Sharing the field among bonds: the XYZ model in a field on a star with three arms

Each site has a spin ½ with Pauli matrices X, Y, Z, and a string is a product of these. Enclose the lowest eigenvalue E₀ of
  (a) H = −9X₁X₂ − 4Y₁Y₂ − 9X₁X₃ − 4Y₁Y₃ − 9X₁X₄ − 4Y₁Y₄ − 18Z₁ − 6Z₂ − 6Z₃ − 6Z₄
  (b) H = −3X₁X₂ + Y₁Y₂ − 2X₁X₃ − Y₁Y₃ − Z₁Z₃ − 2X₁X₄ − Y₁Y₄ − Z₁Z₄ − Z₁ − Z₂ − 3Z₃ − 3Z₄
  (c) H = −8X₁X₂ + Z₁Z₂ − 8X₁X₃ + Z₁Z₃ − 8X₁X₄ + Z₁Z₄ − 9Z₁ − 3Z₂ − 3Z₃ − 3Z₄
  (d) H = 3X₁X₂ + Y₁Y₂ + Z₁Z₂ + 3X₁X₃ + Y₁Y₃ + Z₁Z₃ + 3X₁X₄ + Y₁Y₄ + Z₁Z₄ − 6Z₁ − 8Z₂ − 8Z₃ − 8Z₄

Bounds are rounded outwards (lower ones down, upper ones up). Percentages come from the rounded numbers as printed.

(a) Giving each term its own lowest eigenvalue, E₀ ≥ −75. On one bond, ZZ = q = ±1 is conserved, so YY = −qXX and the second Z is q times the first. That leaves two anticommuting strings, so xXX + yYY + zZZ with fields −b and −b′ has the lowest level qz − √((x − qy)² + (b + qb′)²), listed below for q = 1 and then −1. Each site's field may be divided among its bonds so as to raise the total. Split H into the left sides of
  −9X₁X₂ − 4Y₁Y₂ − 6Z₁ − 6Z₂ ≥ min(−√(5² + 12²), −√(13² + 0²)) = −13
  −9X₁X₃ − 4Y₁Y₃ − 6Z₁ − 6Z₃ ≥ −13
  −9X₁X₄ − 4Y₁Y₄ − 6Z₁ − 6Z₄ ≥ −13
So E₀ ≥ −39.

Both values of q tie on every bond, as these fields are tuned to make a product state exact. With ⟨Z⟩ = 2/3 and ⟨X⟩ = √5/3 on every site, ⟨H⟩ = −27·(5/9) − 36·(2/3) = −39. The bounds meet, so E₀ = −39.

(b) Term by term, E₀ ≥ −20. Split H into the left sides of
  −3X₁X₂ + Y₁Y₂ − 2Z₁ − Z₂ ≥ min(−√(4² + 3²), −√(2² + 1²)) = −5
  −2X₁X₃ − Y₁Y₃ − Z₁Z₃ + (1/2)Z₁ − 3Z₃ ≥ min(−1 − √(1² + (5/2)²), 1 − √(3² + (7/2)²)) = −1 − √29/2
  −2X₁X₄ − Y₁Y₄ − Z₁Z₄ + (1/2)Z₁ − 3Z₄ ≥ −1 − √29/2
So E₀ ≥ −7 − √29 ≥ −12.3852.

For an upper bound, start from the state with X₁X₂ = Z₃ = Z₄ = 1, Y₁Y₂ = −1. With c = cos θ and s = sin θ, U = exp(iθG/2) has U†PU = cP + i·sPG if P anticommutes with G. Apply U in turn for
  G = Y₁X₂, c₁ = 21/29, s₁ = 20/29
  G = Z₁Y₂X₃, c₂ = 24/25, s₂ = −7/25
  G = Z₁Y₂X₄, c₃ = 24/25, s₃ = −7/25
Only products of the fixed strings have nonzero means in the starting state, so ⟨X₁X₂⟩ = c₁ = 21/29, ⟨Y₁Y₂⟩ = −c₁c₂c₃ = −12096/18125, ⟨X₁X₃⟩ = −c₁s₂c₃ = 3528/18125, ⟨Y₁Y₃⟩ = ⟨Y₁Y₄⟩ = 0, ⟨Z₁Z₃⟩ = s₁c₂ = 96/145, ⟨X₁X₄⟩ = −c₁c₂s₃ = 3528/18125, ⟨Z₁Z₄⟩ = s₁c₃ = 96/145, ⟨Z₁⟩ = s₁ = 20/29, ⟨Z₂⟩ = s₁c₂c₃ = 2304/3625, ⟨Z₃⟩ = c₂ = 24/25, ⟨Z₄⟩ = c₃ = 24/25. This gives ⟨H⟩ = −3·(21/29) − 12096/18125 − 2·(3528/18125) − 96/145 − 2·(3528/18125) − 96/145 − 20/29 − 2304/3625 − 3·(24/25) − 3·(24/25) ≤ −12.0277.

Hence −12.3852 ≤ E₀ ≤ −12.0277, a gap of 3.0% of the trial energy's depth below the spectrum's mean (at 0). Numerically (uncertified) E₀ ≈ −12.1393, so the lower bound has 69% of the slack.

(c) Term by term, E₀ ≥ −45. Split H into the left sides of
  −8X₁X₂ + Z₁Z₂ − 3Z₁ − 3Z₂ ≥ min(1 − √(8² + 6²), −1 − √(8² + 0²)) = −9
  −8X₁X₃ + Z₁Z₃ − 3Z₁ − 3Z₃ ≥ −9
  −8X₁X₄ + Z₁Z₄ − 3Z₁ − 3Z₄ ≥ −9
So E₀ ≥ −27.

With ⟨Z⟩ = 1/3 and ⟨X⟩ = 2√2/3 on every site, ⟨H⟩ = −24·(8/9) + 3·(1/9) − 18·(1/3) = −27. The bounds meet, so E₀ = −27.

(d) Term by term, E₀ ≥ −45. Split H into the left sides of
  3X₁X₂ + Y₁Y₂ + Z₁Z₂ − 2Z₁ − 8Z₂ ≥ min(1 − √(2² + 10²), −1 − √(4² + 6²)) = 1 − 2√26
  3X₁X₃ + Y₁Y₃ + Z₁Z₃ − 2Z₁ − 8Z₃ ≥ 1 − 2√26
  3X₁X₄ + Y₁Y₄ + Z₁Z₄ − 2Z₁ − 8Z₄ ≥ 1 − 2√26
So E₀ ≥ 3 − 6√26 ≥ −27.5942.

For an upper bound, take these blocks side by side (unnormalized, with Z = 1 on ↑):
  7|↑↑↑⟩ − |↓↑↓⟩ − |↓↓↑⟩ on sites 1, 2 and 4, with ⟨X₁⟩ = ⟨Y₁⟩ = 0, ⟨Z₁⟩ = 47/51, ⟨Z₂⟩ = ⟨Z₄⟩ = ⟨Z₁Z₂⟩ = ⟨Z₁Z₄⟩ = 49/51, ⟨X₁X₂⟩ = ⟨X₁X₄⟩ = −14/51, ⟨Y₁Y₂⟩ = ⟨Y₁Y₄⟩ = 14/51
  |↑⟩ on site 3, with ⟨X₃⟩ = ⟨Y₃⟩ = 0, ⟨Z₃⟩ = 1
A term's mean is the product of its parts' means in the blocks. This gives ⟨H⟩ = 3·(−14/51) + 14/51 + 49/51 + 47/51 + 3·(−14/51) + 14/51 + 49/51 − 6·(47/51) − 8·(49/51) − 8 − 8·(49/51) = −1385/51 ≤ −27.1568.

Hence −27.5942 ≤ E₀ ≤ −27.1568, a gap of 1.6% of the trial energy's depth below the spectrum's mean (at 0). Numerically E₀ ≈ −27.5386, so the upper bound has 87% of the slack.